A sum of squares for a p-wave superconductor on a tree of six sites

The c are fermion operators, and n = c†c. The number of particles is free. Enclose the lowest eigenvalue E₀ of
  (a) H = (c₂c₁ + c₃c₂ + c₄c₃ + c₅c₄ + c₆c₄ − c†₁c₂ − c†₂c₃ − c†₃c₄ − c†₄c₅ − c†₄c₆ + h.c.)
  (b) H = −2n₂ − 2n₃ + 2n₄ − 2n₅ − 2n₆ + (c₂c₁ + 2c₃c₂ + c₄c₃ + c₅c₄ + c₆c₄ − c†₁c₂ − c†₂c₃ − c†₃c₄ − c†₄c₅ − c†₄c₆ + h.c.)

Bounds are rounded outwards (lower ones down, upper ones up). Unless stated otherwise, percentages come from the rounded numbers as printed.

(a) The aim is to write the energy as a constant plus squares A†A, whose means cannot be negative. H is unchanged by complex conjugation and the site permutation (5 6). Average the ground state over the group that these generate, and write ≃ between operators that then have equal means. Then H ≃ 2c₂c₁ + 2c₃c₂ + 2c₄c₃ + 4c₅c₄ − 2c†₁c₂ − 2c†₂c₃ − 2c†₃c₄ − 4c†₄c₅. Take
  A₁ = 3c₄ − 2c₅ − 2c₆ + 3c†₄ + 2c†₅ + 2c†₆
    A₁†A₁ = 17 + (12c₅c₄ + 12c₆c₄ − 12c†₄c₅ − 12c†₄c₆ + h.c.) ≃ 17 + 48c₅c₄ − 48c†₄c₅
  A₂ = c₁ − 2c₂ + c₃ + c†₁ − c†₃
    A₂†A₂ = 2 + 4n₂ + (2c₂c₁ − 2c₃c₁ + 2c₃c₂ − 2c†₁c₂ + 2c†₁c₃ − 2c†₂c₃ + h.c.) ≃ 2 + 4n₂ + 4c₂c₁ − 4c₃c₁ + 4c₃c₂ − 4c†₁c₂ + 4c†₁c₃ − 4c†₂c₃
  A₃ = c₃ − c₄ + c†₃ + c†₄
    A₃†A₃ = 2 + (2c₄c₃ − 2c†₃c₄ + h.c.) ≃ 2 + 4c₄c₃ − 4c†₃c₄
  A₄ = c₁ − c₃ + c†₁ + 2c†₂ + c†₃
    A₄†A₄ = 6 − 4n₂ + (2c₂c₁ + 2c₃c₁ + 2c₃c₂ − 2c†₁c₂ − 2c†₁c₃ − 2c†₂c₃ + h.c.) ≃ 6 − 4n₂ + 4c₂c₁ + 4c₃c₁ + 4c₃c₂ − 4c†₁c₂ − 4c†₁c₃ − 4c†₂c₃
Let W = A₁†A₁ + 3A₂†A₂ + 6A₃†A₃ + 3A₄†A₄, and compare it with the energy term by term:
operator | coefficient in W | in 12H
c†₁c₂ | 3·(−4) + 3·(−4) = −24 | −24
c†₂c₃ | 3·(−4) + 3·(−4) = −24 | −24
c†₃c₄ | 6·(−4) = −24 | −24
c†₄c₅ | −48 | −48
c₂c₁ | 3·4 + 3·4 = 24 | 24
c₃c₂ | 3·4 + 3·4 = 24 | 24
c₄c₃ | 6·4 = 24 | 24
c₅c₄ | 48 | 48
c†₁c₃ | 3·4 + 3·(−4) = 0 | 0
c₃c₁ | 3·(−4) + 3·4 = 0 | 0
n₂ | 3·4 + 3·(−4) = 0 | 0
1 | 17 + 3·2 + 6·2 + 3·6 = 53 | 0
So 12H ≃ W − 53. As ⟨W⟩ ≥ 0, E₀ ≥ −53/12 ≥ −4.4167.

For an upper bound, take the product (unnormalized; a ket lists its sites' occupations, and its own creation operators stand in the order of those sites):
  |100⟩ + |010⟩ + |001⟩ − |111⟩ on sites 1, 2 and 3, with ⟨c†₁c₂⟩ = ⟨c†₂c₃⟩ = 1/4, ⟨c₂c₁⟩ = ⟨c₃c₂⟩ = −1/4
  3|100⟩ + 2|010⟩ + 2|001⟩ on sites 4, 5 and 6, with ⟨c†₄c₅⟩ = ⟨c†₄c₆⟩ = 6/17, ⟨c₅c₄⟩ = ⟨c₆c₄⟩ = 0
The blocks are created one after another. Between two of them, hopping and pairing have mean 0, and densities are independent. This gives −4·(1/4) − 4·(6/17) = −41/17 from the hopping and 4·(−1/4) = −1 from the pairing. So ⟨H⟩ = −58/17 ≤ −3.4117.

Hence −4.4167 ≤ E₀ ≤ −3.4117, a gap of 29% of the energy that the trial state gains by hopping and pairing (3.412). Numerically (uncertified) E₀ ≈ −4.4142, so the upper bound has over 99% of the slack. Of the unrounded lower bound's slack in the ground state, in shares rounded to add up, the squares in turn hold 100%, 0%, 0%, 0%.

(b) Average as before. Then H ≃ −2n₂ − 2n₃ + 2n₄ − 4n₅ + 2c₂c₁ + 4c₃c₂ + 2c₄c₃ + 4c₅c₄ − 2c†₁c₂ − 2c†₂c₃ − 2c†₃c₄ − 4c†₄c₅. Take
  A₁ = 2c₁ − 3c₂ + 2c†₁ − 6c†₃
    A₁†A₁ = 40 + 9n₂ − 36n₃ + (6c₂c₁ − 12c₃c₁ + 18c₃c₂ − 6c†₁c₂ + 12c†₁c₃ + h.c.) ≃ 40 + 9n₂ − 36n₃ + 12c₂c₁ − 24c₃c₁ + 36c₃c₂ − 12c†₁c₂ + 24c†₁c₃
  A₂ = c₃ + c†₃ + 2c†₄ + 4c†₆
    A₂†A₂ = 21 − 4n₄ − 16n₆ + (2c₄c₃ + 4c₆c₃ − 2c†₃c₄ − 4c†₃c₆ − 8c†₄c₆ + h.c.) ≃ 21 − 4n₄ − 16n₅ + 4c₄c₃ + 8c₅c₃ − 4c†₃c₄ − 8c†₃c₅ − 16c†₄c₅
  A₃ = c₃ − 4c₄ + c₅ + c†₃ − 3c†₆
    A₃†A₃ = 10 + 16n₄ + n₅ − 9n₆ + (4c₄c₃ − c₅c₃ − 3c₆c₃ + 12c₆c₄ − 3c₆c₅ − 4c†₃c₄ + c†₃c₅ + 3c†₃c₆ − 4c†₄c₅ + h.c.) ≃ 10 + 16n₄ − 8n₅ + 8c₄c₃ − 8c₅c₃ + 24c₅c₄ − 8c†₃c₄ + 8c†₃c₅ − 8c†₄c₅
  A₄ = 2c₁ − 3c₃ + 2c†₁ + 6c†₂ + 3c†₃
    A₄†A₄ = 49 − 36n₂ + (12c₂c₁ + 12c₃c₁ + 18c₃c₂ − 12c†₁c₂ − 12c†₁c₃ − 18c†₂c₃ + h.c.) ≃ 49 − 36n₂ + 24c₂c₁ + 24c₃c₁ + 36c₃c₂ − 24c†₁c₂ − 24c†₁c₃ − 36c†₂c₃
Let W = A₁†A₁ + 3A₂†A₂ + 3A₃†A₃ + A₄†A₄:
operator | in W | in 18H
c†₁c₂ | −12 − 24 = −36 | −36
c†₂c₃ | −36 | −36
c†₃c₄ | 3·(−4) + 3·(−8) = −36 | −36
c†₄c₅ | 3·(−16) + 3·(−8) = −72 | −72
c₂c₁ | 12 + 24 = 36 | 36
c₃c₂ | 36 + 36 = 72 | 72
c₄c₃ | 3·4 + 3·8 = 36 | 36
c₅c₄ | 3·24 = 72 | 72
n₂ | 9 − 36 = −27 | −36
n₃ | −36 | −36
n₄ | 3·(−4) + 3·16 = 36 | 36
n₅ | 3·(−16) + 3·(−8) = −72 | −72
c₃c₁ | −24 + 24 = 0 | 0
c†₁c₃ | 24 − 24 = 0 | 0
c₅c₃ | 3·8 + 3·(−8) = 0 | 0
c†₃c₅ | 3·(−8) + 3·8 = 0 | 0
1 | 40 + 3·21 + 3·10 + 49 = 182 | 0
So 18H ≃ W − 182 − 9n₂. As ⟨W⟩ ≥ 0 and products of n's have means in [0, 1] and the other terms in [−½, ½], E₀ ≥ (−182 − 9)/18 = −191/18 ≥ −10.6112.

For an upper bound, take the product:
  2|000⟩ − |110⟩ − 2|101⟩ − 5|011⟩ on sites 1, 2 and 3, with ⟨c†₁c₂⟩ = 5/17, ⟨c†₂c₃⟩ = 1/17, ⟨c₂c₁⟩ = −1/17, ⟨c₃c₂⟩ = −5/17, ⟨n₂⟩ = 13/17, ⟨n₃⟩ = 29/34
  |110⟩ − |101⟩ − 4|011⟩ on sites 4, 5 and 6, with ⟨c†₄c₅⟩ = ⟨c†₄c₆⟩ = 2/9, ⟨c₅c₄⟩ = ⟨c₆c₄⟩ = 0, ⟨n₄⟩ = 1/9, ⟨n₅⟩ = ⟨n₆⟩ = 17/18
This gives −2·(5/17) − 2·(1/17) − 4·(2/9) = −244/153 from the hopping, 2·(−1/17) + 4·(−5/17) = −22/17 from the pairing and −2·(13/17) − 2·(29/34) + 2·(1/9) − 4·(17/18) = −1039/153 from the site terms. So ⟨H⟩ = −1481/153 ≤ −9.6797.

Hence −10.6112 ≤ E₀ ≤ −9.6797, a gap of 32% of the energy that the trial state gains by hopping and pairing (2.889). Numerically E₀ ≈ −10.0696, so the lower bound has 58% of the slack. The squares hold 16%, 22%, 27%, 10%, and the leftover terms 25%.